Barta and Temple with polynomials for a Coulomb-plus-quadratic potential in a box

(a) A particle in the interval 0 < x < 1, with ψ = 0 on the boundary, has H = −d²/dx² + V with V = 4/x − 8x² (ħ²/2m = 1). E₀ is its lowest energy. Enclose E₀.
(b) As in (a), with V = 6/x − 8x².

Bounds are rounded outwards (lower ones down, upper ones up), the second level without V is rounded down, and energy variances are rounded up. Gaps and percentages come from the rounded numbers as printed.

(a) Writing ψ = xf(x) makes f a radial function in 3 dimensions, with ∇²f = f″ + 2f′/x and weight x².

If f > 0 inside, Barta's inequality gives E₀ ≥ inf U, where U = Hf/f.

For f = (1 − x)(1 + 3x) = 1 + 2x − 3x², Hf = 26 − 12x − 8x² − 16x³ + 24x⁴, and
  (1 − x)(1 + 3x)(U − 55/4) = 49/4 − 79x/2 + 133x²/4 − 16x³ + 24x⁴ = (x − 1/2)²(4 + 8x + 24x²) + (125/4)(x − 3/5)² ≥ 0
so E₀ ≥ 55/4 = 13.75.

Without V the second level of this sector is 4π² > 39. As
  x(V + 4) = 4 + 4x − 8x³ = (1 − x)(4 + 8x + 8x²) ≥ 0
H's second level is E₁ ≥ 39 − 4 = 35 = ρ. If E₁ ≥ ρ, then (H − E₀)(H − ρ) ≥ 0, so a state of mean energy η < ρ and variance σ² gives Temple's bounds η − σ²/(ρ − η) ≤ E₀ ≤ η.

For f = 1 + 2x − 5x² + 2x³, (H − 16)f = 22 − 76x + 80x² − 48x³ + 40x⁴ − 16x⁵. Averaging over the normalized measure, ⟨xⁿ⟩ = 3/(n + 3). Then
  ‖f‖² = ⟨1 + 4x − 6x² − 16x³ + 33x⁴ − 20x⁵ + 4x⁶⟩ = 1 + 3 − 18/5 − 8 + 99/7 − 15/2 + 4/3 = 79/210
  (f, (H − 16)f) = ⟨22 − 32x − 182x² + 536x³ − 608x⁴ + 464x⁵ − 328x⁶ + 160x⁷ − 32x⁸⟩ = 22 − 24 − 546/5 + 268 − 1824/7 + 174 − 328/3 + 48 − 96/11 = 194/1155
  ‖(H − 16)f‖² = ⟨484 − 3344x + 9296x² − 14272x³ + 15456x⁴ − 14464x⁵ + 11136x⁶ − 6400x⁷ + 3136x⁸ − 1280x⁹ + 256x¹⁰⟩ = 484 − 2508 + 27888/5 − 7136 + 6624 − 5424 + 3712 − 1920 + 9408/11 − 320 + 768/13 = 2824/715
so η = 16 + (194/1155)/(79/210) = 14292/869 and σ² = (2824/715)/(79/210) − (388/869)² < 10.3. Thus E₀ ≥ 14292/869 − 10.3/(35 − 14292/869) > 15.89.

So 15.89 ≤ E₀ ≤ 16.45, a gap of 5.2% of the kinetic energy (10.8). Numerically (uncertified) E₀ ≈ 16.213. On the same scale the lower bounds 13.75 and 15.89 miss it by 23% and 3.0%, and the upper by 2.2%.

(b) For f = (1 − x)(1 + 4x) = 1 + 3x − 4x², Hf = 42 − 24x − 8x² − 24x³ + 32x⁴, and
  (1 − x)(1 + 4x)(U − 52/3) = 74/3 − 76x + 184x²/3 − 24x³ + 32x⁴ = x(x − 5/8)²(16 + 32x) + (413/6)(x − 141/236)² + 545/5664 ≥ 0
so E₀ ≥ 52/3 > 17.3.

As
  x(V + 2) = 6 + 2x − 8x³ = (1 − x)(6 + 8x + 8x²) ≥ 0
H's second level is E₁ ≥ 39 − 2 = 37 = ρ.

For f = 1 + 2x − 3x², (H − 20)f = 2/x + 10 − 58x + 52x² − 16x³ + 24x⁴. Averaging over the normalized measure, ⟨xⁿ⟩ = 3/(n + 3). Then
  ‖f‖² = ⟨1 + 4x − 2x² − 12x³ + 9x⁴⟩ = 1 + 3 − 6/5 − 6 + 27/7 = 23/35
  (f, (H − 20)f) = ⟨2/x + 14 − 44x − 94x² + 262x³ − 164x⁴ + 96x⁵ − 72x⁶⟩ = 3 + 14 − 33 − 282/5 + 131 − 492/7 + 36 − 24 = 11/35
  ‖(H − 20)f‖² = ⟨4/x² + 40/x − 132 − 952x + 4340x² − 6256x³ + 5040x⁴ − 4448x⁵ + 2752x⁶ − 768x⁷ + 576x⁸⟩ = 12 + 60 − 132 − 714 + 2604 − 3128 + 2160 − 1668 + 2752/3 − 1152/5 + 1728/11 = 6274/165
so η = 20 + (11/35)/(23/35) = 471/23 and σ² = (6274/165)/(23/35) − (11/23)² < 57.7. Thus E₀ ≥ 471/23 − 57.7/(37 − 471/23) > 16.9.

So 17.3 ≤ E₀ ≤ 20.5, a gap of 28% of the kinetic energy (11.4). Numerically (uncertified) E₀ ≈ 20.20. On the same scale the lower bounds 17.3 and 16.9 miss it by 25% and 29%, and the upper by 2.6%.